Proving the ground-state spin of the dication of bicyclo[3.1.0]hexatriene as the repulsion varies

The neutral parent is C₆H₄, with the SMILES C1=CC2=CC2=C1. Its six carbons, numbered in that order, have one π orbital each, and the seven bonds are 1–2–3–4–5–6, 1–6 and 3–5. The Hamiltonian is H = −t Σ hᵢⱼ + U Σ nᵢ↑nᵢ↓, where hᵢⱼ = Σσ (c†ᵢσ cⱼσ + h.c.) hops along a bond. Here t = 1, so energies are in units of t.

E(S) is the finite model's lowest energy with four electrons and total spin S. Which spin is lowest at each point of 3 ≤ U ≤ 12?

Lower bounds are rounded down, intervals where the spin is proved are rounded inwards, and those that contain a crossing outwards. Percentages come from the printed intervals.

The Hückel levels are −2.438, −1.139, −0.618, 0.820, 1.618 and 1.757, so four free electrons close a shell below a gap of 0.521. Values on a grid prove nothing in between, but each E is a minimum of functions linear in U, and so is concave. It therefore lies above the chord through any two lower bounds, between their points, and below the straight line ⟨H(U)⟩ of any one trial state, whose slope is that state's number of doubly occupied sites. The lower bounds below come from verified Cholesky factorizations (the numbers of multiplets are 105 for S = 0 and 105 for S = 1; 0.2 s in all), and the lines from the lowest state at each point, rounded upwards.

U | E(0) ≥ | line above E(0) | E(1) ≥ | line above E(1) | other spins ≥
3 | −5.7111 | −6.6348 + 0.308U | −5.5816 | −6.3147 + 0.2445U | −3.3747
5 | −5.2267 | −6.1722 + 0.1892U | −5.1887 | −5.9694 + 0.1562U | −3.3747
6 | −5.0569 | −5.9706 + 0.1524U | −5.0479 | −5.809 + 0.1269U | −3.3747
6.5 | −4.9846 | −5.8783 + 0.1376U | −4.9875 | −5.7343 + 0.115U | −3.3747
8 | −4.8055 | −5.6334 + 0.1036U | −4.8374 | −5.5332 + 0.087U | −3.3747
12 | −4.5021 | −5.1652 + 0.0553U | −4.5816 | −5.1426 + 0.0468U | −3.3747

The lines above E(1) from U = 8 and 12 meet at U ≈ 9.716, at a height of −4.6879. The nearest rival chord, under E(0), is at −4.6753 there and clears both ends too, so S = 1 on that whole interval. Between U = 6 and 6.5, the chord under E(1) minus the line −5.9706 + 0.1524U above E(0) goes from 0.0083 to −0.0075, which gives S = 0 from 6 up to 6.262. Between U = 6.5 and 6, the chord under E(0) minus the line −5.7343 + 0.115U above E(1) goes from 0.0022 to −0.0126, which gives S = 1 from 6.5 down to 6.43. The points were chosen one at a time, each near the middle of a long stretch that was still open. Using every interval's chords and the lines from its two ends, they decide this much:

point added | proved | share of the range left open
3 and 12 | S = 0 on (3, 3.65); S = 1 on (11.1, 12) | 83%
8 | S = 0 on (3, 3.81); S = 1 on (7.67, 12) | 43%
6 | S = 0 on (3, 3.99) and (5.68, 6.17); S = 1 on (7.19, 12) | 30%
5 | S = 0 on (3, 6.17); S = 1 on (7.19, 12) | 11%
6.5 | S = 0 on (3, 6.28); S = 1 on (6.43, 12) | 1.7%

The singlet and the triplet cross somewhere in 6.28 ≤ U ≤ 6.43. At U = 6.5 their lines' slopes are 0.1376 and 0.115, so raising U favours the triplet.